Order of two Bloch levels at Γ in an orthorhombic lattice with space group Pbca

A particle in the infinite continuum has H = −∇² + V, with

V = −2.5 C₁ − 2.5 C₂ − 2 C₃
C₁ = cos x cos y cos z
C₂ = sin 2x sin y
C₃ = cos x sin y sin 2z

The coordinates are the phases bᵢ·r of the cell's reciprocal basis, so ∇² = ∂x² + 0.75∂y² + 1.25∂z², with energies in units of ħ²b₁²/2m. Reciprocal vectors G = (h, j, l) have integer entries, and |G|² = h² + 0.75j² + 1.25l².

At Bloch vector k = (0, 0, 0), sector A is even under (x, y, z) → (x + π, y, −z + π) and (x, −y + π, z + π), and odd under (−x + π, y + π, z). Sector B is even under (−x, −y, −z) and (x + π, y, −z + π), and odd under (x, −y + π, z + π). Bound their lowest levels, E_A and E_B, and Δ = E_B − E_A.

Bounds are rounded outwards (lower ones down, upper ones up). Percentages and bounds on Δ come from the printed numbers.

Term by term V ≥ −(2.5×1 + 2.5×1 + 2×1) = −7, and subdividing the cell proves V ≥ v = −4.27.

Sector A has symmetrized waves of kinetic energy 0.75, 2, 3, …, of which eleven are needed.

function | kinetic energy t | mean square
f₁ = sin y | 0.75 | 1/2
f₂ = sin x cos y cos z | 3 | 1/8
f₃ = sin 2x | 4 | 1/2
f₄ = cos x sin 2y cos z | 5.25 | 1/8
f₅ = cos x sin 2z | 6 | 1/4
f₆ = sin x sin y sin 2z | 6.75 | 1/8
f₇ = sin 2x cos 2y | 7 | 1/4
f₈ = cos x cos 2y sin 2z | 9 | 1/8
f₉ = sin 3x cos y cos z | 11 | 1/8
f₁₀ = sin 3x sin y sin 2z | 14.75 | 1/8
f₁₁ = cos 4x sin y | 16.75 | 1/4

C₁f₁ = (1/2) f₄
C₂f₁ = (1/2) f₃ − (1/2) f₇
C₃f₁ = (1/2) f₅ − (1/2) f₈
Vf₁ = −1.25 f₃ − 1.25 f₄ − f₅ + 1.25 f₇ + f₈
C₁f₃ = (1/2) f₂ + (1/2) f₉
C₂f₃ = (1/2) f₁ − (1/2) f₁₁
C₃f₃ = (1/2) f₆ + (1/2) f₁₀
Vf₃ = −1.25 f₁ − 1.25 f₂ − f₆ − 1.25 f₉ − f₁₀ + 1.25 f₁₁

So f₁ has energy θ = 0.75, and squared couplings (after normalization) w₃ = 1.25² = 1.5625, w₄ = 1.25²/4 = 0.390625, w₅ = 1²/2 = 0.5, w₇ = 1.25²/2 = 0.78125 and w₈ = 1²/4 = 0.25. Orthogonal to f₁ and f₃, H ≥ t + v ≥ 2 − 4.27 = −2.27. So E = −2.28 is a lower bound if the Schur complement of H − E on f₁ and f₃ is nonnegative. Each other function lowers that by at most the product of its couplings over t + v − E, which leaves 1/2 × [[a, b], [b, c]], with
a = 3.03 − 0.390625/3.26 − 0.5/4.01 − 0.78125/5.01 − 0.25/7.01 ≥ 2.593
c = 6.28 − 0.390625/1.01 − 0.25/4.76 − 0.390625/9.01 − 0.25/12.76 − 0.78125/14.76 ≥ 5.724
b = −1.25
As a > 0 and ac ≥ b², E_A ≥ −2.28. From above, f₁ + u f₃ has energy (0.75 − 2.5 u + 4 u²)/(1 + u²), and u = 0.34 gives E_A ≤ 0.33.

Sector B starts at t = 0.75, 2, 2.25, …, of which 14 are needed.

function | t | mean square
g₁ = cos y | 0.75 | 1/2
g₂ = sin y sin z | 2 | 1/4
g₃ = cos x cos z | 2.25 | 1/4
g₄ = sin x sin y cos z | 3 | 1/8
g₅ = cos 2x cos y | 4.75 | 1/4
g₆ = cos x cos 2y cos z | 5.25 | 1/8
g₇ = cos y cos 2z | 5.75 | 1/4
g₈ = cos 2x sin y sin z | 6 | 1/8
g₉ = sin 2x sin 2y | 7 | 1/4
g₁₀ = cos x sin 2y sin 2z | 9 | 1/8
g₁₁ = cos 2x cos y cos 2z | 9.75 | 1/8
g₁₂ = sin 3x sin y cos z | 11 | 1/8
g₁₃ = sin y sin 3z | 12 | 1/4
g₁₄ = cos 2x sin y sin 3z | 16 | 1/8

C₁g₁ = (1/2) g₃ + (1/2) g₆
C₂g₁ = (1/2) g₉
C₃g₁ = (1/2) g₁₀
Vg₁ = −1.25 g₃ − 1.25 g₆ − 1.25 g₉ − g₁₀
C₁g₃ = (1/4) g₁ + (1/4) g₅ + (1/4) g₇ + (1/4) g₁₁
C₂g₃ = (1/2) g₄ + (1/2) g₁₂
C₃g₃ = (1/4) g₂ + (1/4) g₈ + (1/4) g₁₃ + (1/4) g₁₄
Vg₃ = −0.625 g₁ − 0.5 g₂ − 1.25 g₄ − 0.625 g₅ − 0.625 g₇ − 0.5 g₈ − 0.625 g₁₁ − 1.25 g₁₂ − 0.5 g₁₃ − 0.5 g₁₄

Here θ = 0.75, and w₃ = 1.25²/2 = 0.78125, w₆ = 1.25²/4 = 0.390625, w₉ = 1.25²/2 = 0.78125 and w₁₀ = 1²/4 = 0.25. Keeping g₁ and g₃, with E = −2.35 below 2 − 4.27:
a = 3.1 − 0.390625/3.33 − 0.78125/5.08 − 0.25/7.08 ≥ 2.793
c = 2.3 − 0.125/0.08 − 0.390625/1.08 − 0.1953125/2.83 − 0.1953125/3.83 − 0.0625/4.08 − (25/256)/7.83 − 0.390625/9.08 − 0.125/10.08 − 0.0625/14.08 ≥ 0.168
b = −0.625
As a > 0 and ac ≥ b², E_B ≥ −2.35. From above, g₁ + u g₃ has energy (0.75 − 1.25 u + 1.125 u²)/(1 + 0.5 u²), and u = 0.65 gives E_B ≤ 0.35.

So far −2.68 ≤ Δ ≤ 2.63, which leaves the order open. Now let P project on a sector's n functions of least kinetic energy, listed above or not. Ritz's upper bound ignores the rest. Schur's lower bound keeps the couplings to them, but lowers V to −4.27 among them. Aronszajn's lowers W = V + 4.27 ≥ 0 to WP(PWP)⁻¹PW, and also bounds the second level, which Temple's inequality needs.

sector | n | Ritz (upper) | Schur | Aronszajn | Temple | (upper − best lower)/splitting | time
A | 1 | 0.75 | −2.28 | −2.28 | no bound | 3.8×10⁴% | 4 ms
A | 3 | 0.75 | −1.39 | −0.98 | no bound | 2.2×10⁴% | 4 ms
A | 7 | 0.23 | −0.32 | −0.24 | −1.29 | 5862% | 5 ms
A | 17 | 0.010 | −0.028 | −0.024 | −0.210 | 424% | 6 ms
A | 38 | −0.0142 | −0.0166 | −0.0165 | −0.0374 | 29% | 9 ms
A | 84 | −0.01604 | −0.01620 | −0.01620 | −0.01842 | 2.0% | 20 ms
A | 185 | −0.01617618 | −0.01617656 | −0.01617656 | −0.01618661 | 0.0047% | 70 ms
A | 317 | −0.01617652 | −0.01617653 | −0.01617654 | −0.01617662 | 0.00012% | 0.2 s
B | 1 | 0.75 | −2.31 | −2.28 | no bound | 3.8×10⁴% | 4 ms
B | 3 | 0.32 | −1.55 | −1.34 | no bound | 2.1×10⁴% | 4 ms
B | 7 | 0.19 | −0.23 | −0.18 | −1.74 | 4615% | 4 ms
B | 16 | 0.032 | −0.032 | −0.026 | −0.389 | 723% | 5 ms
B | 36 | −0.0053 | −0.0090 | −0.0088 | −0.0552 | 44% | 8 ms
B | 81 | −0.008082 | −0.008170 | −0.008168 | −0.010237 | 1.1% | 18 ms
B | 185 | −0.00815872 | −0.00815898 | −0.00815898 | −0.00816963 | 0.0032% | 69 ms
B | 317 | −0.00815895 | −0.00815896 | −0.00815897 | −0.00815902 | 0.00012% | 0.2 s

Hence 0.00801756 ≤ Δ ≤ 0.00801758, and A is lower. Among all the levels at this k (uncertified), E_A is band 3 and E_B is band 4.

First-order perturbation theory gives Δ = 0, missing the splitting. Second order gives 0.75 − 1.5625/3.25 − 0.390625/4.5 − 0.5/5.25 − 0.78125/6.25 − 0.25/8.25 ≈ −0.06812 for A, which is provably too low, by about 648% of |Δ|. For B it gives 0.75 − 0.78125/1.5 − 0.390625/4.5 − 0.78125/6.25 − 0.25/8.25 ≈ −0.01294, which is provably too low, by about 60% of |Δ|.

Against E_A ≈ −0.016, at n = 7 the Ritz value, 0.225, is 0.241 too high and the Schur bound, −0.316, is 0.300 too low. The omitted part of the state has mean kinetic energy 7.1 and mean potential −1.1 (uncertified), where the bound assumes −4.27. Giving every omitted function the least of their kinetic energies, 6, makes the Schur bound −0.501, which multiplies its error by 1.6. Using the floor −7 instead makes the Schur bound −1.541, which multiplies its error by 5.1.